# A lower bound for every wave function made of electron pairs in fixed orbitals: 6 electrons in 5 orbitals of N-methylacetamide with its N–C3 bond stretched to 3.50 Å

N-methylacetamide (C₃H₇NO, SMILES CNC(C)=O, with its heavy atoms numbered from the left), with its N–C3 bond stretched from 1.35 to 3.50 Å. Its heavy atoms lie in the xy plane. Bond lengths in Å: C3–O 1.21. We keep 6 electrons in 5 delocalized RHF/6-31G orbitals, named by their main parts, and freeze the other 34. Filled in the mean field: 1 = σ(N–C3) − π(C3–O), 2 = πz(C3–O), 3 = σ(N–C3) + π(C3–O). Empty: 4 = σ*(N–C3–O), 5 = πz*(C3–O). Only h_pp and the Coulomb and exchange integrals are kept, as no others matter below.

H = Σ h_pq E_pq + ½ Σ (pq|rs) (E_pq E_rs − δ_qr E_ps), where E_pq = a†_p↑ a_q↑ + a†_p↓ a_q↓. It is defined by these rounded integrals, in units of 10 millihartree, with h_pq = h_qp and (pq|rs) = (qp|rs) = (rs|pq). Any others are zero.
h11 = −232, h22 = −270, h33 = −233, h44 = −196, h55 = −207
(11|11) = 37, (11|22) = 35, (11|33) = 38, (11|44) = 38, (11|55) = 35, (22|22) = 61, (22|33) = 40, (22|44) = 39, (22|55) = 51, (33|33) = 44, (33|44) = 36, (33|55) = 33, (44|44) = 43, (44|55) = 42, (55|55) = 56
(12|12) = 1, (13|13) = 20, (14|14) = 10, (15|15) = 1, (23|23) = 2, (24|24) = 1, (25|25) = 15, (34|34) = 12, (35|35) = 1, (45|45) = 2

Proved bounds are rounded outwards, the gaps between them come from the printed numbers, and a number after “at most” is rounded up. Means, estimates and other approximate numbers below are rounded one at a time, so a list of them can miss its exact total in the last digit, and one that shows as zero may just be small.

Let E be the lowest energy of 6 electrons among states in which each of these orbitals is either empty or doubly occupied (seniority zero). They include perfect pairing, the antisymmetrized geminal power and pair coupled cluster in these orbitals, so a lower bound on E limits the expectation value of H in any of those wave functions.

## Pairs as hard-core bosons

Let b_p = a_p↓ a_p↑ and N_p = b_p†b_p, which is 0 or 1. The b of different orbitals commute, and b_p b_p† = 1 − N_p. On these states
H = Σ_p (2 h_pp + (pp|pp)) N_p + Σ_{p<q} (4 (pp|qq) − 2 K_pq) N_p N_q + Σ_{p<q} K_pq (b_p†b_q + b_q†b_p),
with K_pq = (pq|pq). Count departures from the mean-field state Φ by x_i = 1 − N_i for its filled orbitals and x_a = N_a for its empty ones. Then the first two sums are
D = −922 + 177 x1 + 185 x2 + 154 x3 + 57 x4 + 84 x5 + 138 x1x2 + 112 x1x3 − 132 x1x4 − 138 x1x5 + 156 x2x3 − 154 x2x4 − 174 x2x5 − 120 x3x4 − 130 x3x5 + 164 x4x5

## A trial state

Moving a pair from i to a raises D by some Δ. If that were the only excitation, it would have the amplitude −t, with t = K/(Δ/2 + √(Δ²/4 + K²)), and would lower the energy by K t. These are the main ones.

| i → a | K | Δ | t | K t |
| --- | --- | --- | --- | --- |
| 1 → 4 | 10 | 102 | 0.097 | 0.97 |
| 1 → 5 | 1 | 123 | 0.008 | 0.01 |
| 2 → 4 | 1 | 88 | 0.011 | 0.01 |
| 2 → 5 | 15 | 95 | 0.154 | 2.31 |
| 3 → 4 | 12 | 91 | 0.130 | 1.56 |
| 3 → 5 | 1 | 108 | 0.009 | 0.01 |

Tuning the amplitudes numerically for the lowest energy gives
ψ = exp(−0.07 b4†b1 − 0.01 b5†b1 − 0.15 b5†b2 − 0.11 b4†b3) Φ.
Summing exactly over its 8 configurations gives ⟨x⟩ ≈ (0.005, 0.022, 0.012, 0.017, 0.022). D has the mean −918.31 and the hops −8.08, both rounded up, so E ≤ −926.39.

## A nearly linear bound on D

The squares will need a positive multiple of each x, so first get rid of most of D's products. They are large, but they are nearly those of the square of the total charge. With y_i = −x_i and y_a = x_a, the sum Σ y is zero, so we may subtract (Σ λ_p y_p)(Σ y). That takes λ_p + λ_q from the coefficient of each y_p y_q, and λ_p from that of x_p, as x² = x. If every y_p y_q had the same coefficient, taking each λ to be half of it would remove them all. In general we tune the λ numerically for the best final bound, together with the bounds on the products that remain. That tuning allows the square of any combination of the b, or of the b†, and not only the simpler squares in the next section. Tuning the λ, with general squares and nothing rounded, reaches a lower bound of about −926.43 (computed, not proved). With
λ = (56, 82, 48, 72, 92),
D = −922 + 121 x1 + 103 x2 + 106 x3 − 15 x4 − 8 x5 + 8 x1x3 − 4 x1x4 + 10 x1x5 + 26 x2x3 + 10 x3x5
Keep each positive product k_ia x_i x_a whose filled and empty orbitals are joined by a hop, and drop the other positive products. Bound each negative one by its own x, using x_p (1 − x_q) ≥ 0:
−4 x1x4 ≥ −4 x1
That leaves
D ≥ −922 + 117 x1 + 103 x2 + 106 x3 − 15 x4 − 8 x5 + 10 x1x5 + 10 x3x5

## Squares that vanish to first order

To first order in its amplitudes, a state like ψ is annihilated by B_i = b_i† + Σ_a t_ia b_a† and by B_a = b_a + Σ_i t_ia b_i. Subtract Σ z_p B_p†B_p from H. Subtract the square of b_i†b_a + t_ia too, with the weight k_ia, which uses up a kept product and costs k_ia t_ia². That removes the hop between i and a exactly if t_ia = K_ia/(z_i + z_a + k_ia). The squares of the B also contain z_p x_p + r_p (1 − x_p), where r_p = Σ_q z_q t_pq², which we round up, and the r are what lowers the bound. A hop c between two filled or two empty orbitals becomes a square when |c| (x_p + x_q) is added, so that is taken from the x too. The z should be as large as all this allows. Subtracting μ Σ y trades the filled orbitals' coefficients against the empty ones'. The numerically tuned value μ = −50 leaves room for
z = (47.3, 51.3, 35.8, 34.9, 41.5)
B1 = b1† + (10/82.2) b4† + (1/98.8) b5†
B2 = b2† + (1/86.2) b4† + (15/92.8) b5†
B3 = b3† + (12/70.7) b4† + (1/87.3) b5†
B4 = b4 + (10/82.2) b1 + (1/86.2) b2 + (12/70.7) b3
B5 = b5 + (1/98.8) b1 + (15/92.8) b2 + (1/87.3) b3

The squares' cross terms also change the hops between two filled or two empty orbitals, to c = K_pq − Σ_s z_s t_ps t_qs. The table below adds up their unrounded sizes for each orbital, and rounds up. The c are about
0.88 for 1–2, 19.27 for 1–3, 1.85 for 2–3, 1.78 for 4–5

| orbital | coefficient of x, with μ | z | r | sizes of its leftover hops | what is left |
| --- | --- | --- | --- | --- | --- |
| 1 | 67 | 47.3 | 0.521 | 20.16 | 0.061 |
| 2 | 53 | 51.3 | 1.089 | 2.74 | 0.049 |
| 3 | 56 | 35.8 | 1.011 | 21.13 | 0.081 |
| 4 | 35 | 34.9 | 1.739 | 1.78 | 0.059 |
| 5 | 42 | 41.5 | 1.35 | 1.78 | 0.07 |

No leftover is negative. The terms k t² add up to at most 0.003. Hence E ≥ −922 − 0.521 − 1.089 − 1.011 − 1.739 − 1.35 − 0.003 = −927.713.

The lower bound is at most 1.33 below the upper bound. Evaluating each nonnegative part in ψ shows where that slack lies.

| part | slack |
| --- | --- |
| the squares for the filled orbitals | 0.27 |
| the squares for the empty orbitals | 0.25 |
| the squares for the leftover hops | 0.78 |
| the squares of the b_i†b_a + t | 0.01 |
| the products that were dropped or bounded | 0.01 |
| the leftover terms in x, and rounding | 0.01 |

## Putting the other hops to work

A hop K between two filled or two empty orbitals was paid for by the plain square of b_p + b_q or its adjoint, which doesn't vanish on ψ. Use the square of B_p + B_q instead. It pays for part of the main hops as well, and should win back up to about K Σ_s (t_ps + t_qs)².

| hop | K | estimated gain |
| --- | --- | --- |
| 1–2 | 1 | 0.05 |
| 1–3 | 20 | 1.71 |
| 2–3 | 2 | 0.13 |
| 4–5 | 2 | 0.16 |

Do this for 1–3, 2–3 and 4–5, and skip any hop whose estimate is under 5% of the largest. So subtract Σ Z_pq B_p†B_q, where the matrix Z has z on its diagonal and these K off it, and is positive definite. The amplitudes must now solve Σ_j Z_ij t_ja + Σ_b t_ib Z_ba + k_ia t_ia = K_ia, and r_p = Σ t_pq Z_qs t_sp. With μ = −59, take
z = (56.9, 44.2, 47, 45.1, 51.9)
B1 = b1† + 0.0756 b4† + 0.0066 b5†
B2 = b2† + 0.0052 b4† + 0.1559 b5†
B3 = b3† + 0.1137 b4† + 0.003 b5†
B4 = b4 + 0.0756 b1 + 0.0052 b2 + 0.1137 b3
B5 = b5 + 0.0066 b1 + 0.1559 b2 + 0.003 b3

The squares' cross terms also change the hops between two filled or two empty orbitals, to c = K_pq − Z_pq − Σ t_ps Z_su t_uq. The table below adds up their unrounded sizes for each orbital, and rounds up. The c are about
0.91 for 1–2, −0.39 for 1–3, −0.09 for 2–3, −0.14 for 4–5

| orbital | coefficient of x, with μ | z | r | sizes of its leftover hops | what is left |
| --- | --- | --- | --- | --- | --- |
| 1 | 58 | 56.9 | 0.263 | 1.3 | 0.063 |
| 2 | 44 | 44.2 | 1.266 | 1 | 0.066 |
| 3 | 47 | 47 | 0.585 | 0.48 | 0.105 |
| 4 | 44 | 45.1 | 1.281 | 0.14 | 0.041 |
| 5 | 51 | 51.9 | 1.08 | 0.14 | 0.04 |

No leftover is negative. Rounding the amplitudes leaves hops between filled and empty orbitals whose sizes add up to at most 0.014. The terms k t² add up to at most 0.001. Hence E ≥ −922 − 0.263 − 1.266 − 0.585 − 1.281 − 1.08 − 0.014 − 0.001 = −926.49.

The lower bound is at most 0.10 below the upper bound. Evaluating each nonnegative part in ψ shows where that slack lies.

| part | slack |
| --- | --- |
| the squares for the filled orbitals | 0.01 |
| the squares for the empty orbitals | 0.02 |
| the squares for the leftover hops | 0.04 |
| the squares of the b_i†b_a + t | 0.00 |
| the products that were dropped or bounded | 0.01 |
| the leftover terms in x, and rounding | 0.02 |

## Testing a natural-orbital functional

Piris's functional PNOF7 prescribes the means of x_p x_q and b_p†b_q directly, without a wave function. Pair the orbitals as 2–5 and 3–4, and let φ_p = √(⟨x_p⟩(1 − ⟨x_p⟩)). The two orbitals of a pair are excited together, with ⟨b_i†b_a⟩ = −φ_i. Orbitals of different pairs are excited independently, and yet have ⟨b_p†b_q⟩ = −φ_p φ_q. With ⟨x⟩ = 0.025 and 0.019 for the pairs, which is near its minimum, and 0 for any other orbital, its energy is about −926.10. That is above the proved bound, so this test doesn't rule these means out.

## Result

So −926.49 ≤ E ≤ −926.39 is proved for this Hamiltonian. The window is 0.10 wide (about 1.0 millihartree), against the 4.39 by which the upper bound lies below the mean-field determinant. Diagonalizing in floating point gives E ≈ −926.41, which isn't part of the proof.